A strict-correlation bound on the ground state of three electrons hopping on 7 sites in a row

A finite lattice model has three spin-polarized electrons, at most one per site. The sites are at A 0, B 1, C 2, D 3, E 4, F 5, G 6. The Coulomb pair energy 100/r is rounded to w = 100, 50, 33, 25, 20, 17 at distances r = 1, 2, 3, 4, 5, 6. An attraction −w to E (−140 on the site itself) gives the rounded site energies v = A −25, B −33, C −50, D −100, E −140, F −100, G −50. With n_i counting the particles on site i, the Hamiltonian is Ĥ = T + Σ v_i n_i + W, where W is the total repulsion and T hops with amplitude −t = −30 along the bonds AB, BC, CD, DE, EF, FG. E₀ is its lowest eigenvalue.

Bounds are rounded outwards (lower ones down, upper ones up). Gaps come from the printed numbers.

The pair energies are
    B   C   D   E   F   G
A 100  50  33  25  20  17
B     100  50  33  25  20
C         100  50  33  25
D             100  50  33
E                 100  50
F                     100

Upper bounds. Without hopping, the best configuration (list of occupied sites) is AEG, with repulsion 25 + 17 + 50 = 92 and site energy −215, so E₀ ≤ −123. A trial vector from diagonalizing 35 states gives E₀ ≤ −219.63, with ⟨n⟩ = A 0.40, B 0.46, C 0.17, D 0.43, E 0.58, F 0.56, G 0.40. Gaps are relative to the 96.63 that hopping gains.

Lower bounds. For any potential u, Ĥ = (T + Σ (v_i + u_i) n_i) + (W − Σ u_i n_i). The first part describes free fermions, and is at least the sum of its lowest filled levels, which are rounded down here. The second is classical, and is at least its minimum over the 35 configurations.
1. Take u = 0. The filled levels sum to −169.28 − 115.41 − 91.71 = −376.40. The classical minimum is 83, at ADG. So E₀ ≥ −293.40 (gap 76%).
2. Take u = −v, which leaves bare hopping. The filled levels sum to −55.44 − 42.43 − 22.97 = −120.84. The classical minimum is 92 − 215 = −123, at AEG. So E₀ ≥ −243.84 (gap 25%).
3. Take the mean field of the trial occupations, Σ_{j≠i} w_ij ⟨n_j⟩, rounded and shifted: u = (0, 19, 65, 51, 52, 44, 18). The filled levels sum to −119.27 − 71.56 − 56.46 = −247.29. The classical minimum is 125 − 135 = −10, at CEG. So E₀ ≥ −257.29 (gap 39%).
4. Maximize over u, which is Kohn–Sham theory with the strictly correlated functional, and round: u = (0, 22, 44, 58, 89, 55, 2). The filled levels sum to −97.55 − 71.63 − 55.11 = −224.29. The classical minimum is 103 − 113 = −10, at ADF (tied with BDF, BEG and CEG). So E₀ ≥ −234.29 (gap 15%).

Before u is rounded, mixtures of the free ground states and of the classical minima share one density, A 0.36, B 0.41, C 0.23, D 0.48, E 0.52, F 0.48, G 0.52 (uncertified). The determinant of the filled levels is itself a trial state, with energy at most −213.9. The gap of 14.66 has two sources: the trial vector lies 3.69 above step 4's sum of levels and 10.97 above its classical minimum. Eight of the vector's likeliest configurations are
configuration | repulsion W | Σu | W − Σu above its minimum | probability
BEG | 33 + 20 + 50 = 103 | 113 | 0 | 0.125
ADF | 33 + 20 + 50 = 103 | 113 | 0 | 0.123
BDF | 50 + 25 + 50 = 125 | 135 | 0 | 0.121
BEF | 33 + 25 + 100 = 158 | 166 | 2 | 0.120
AEF | 25 + 20 + 100 = 145 | 144 | 11 | 0.088
AEG | 25 + 17 + 50 = 92 | 91 | 11 | 0.084
CEG | 50 + 25 + 50 = 125 | 135 | 0 | 0.054
BDG | 50 + 20 + 33 = 103 | 82 | 31 | 0.053

Changing the hopping, with u optimized anew and each gap relative to that hopping's gain:
t | E₀ ≥, with u = 0 | E₀ ≥, best u | E₀ ≤ | gap
2 | −257.2 | −128.29 | −125.51 | 111%
5 | −258.0 | −139.10 | −133.06 | 60%
20 | −273.0 | −195.80 | −182.82 | 22%
30 | −293.4 | −234.29 | −219.63 | 15%
50 | −356.2 | −312.47 | −296.13 | 9.4%
200 | −944.0 | −910.64 | −892.99 | 2.3%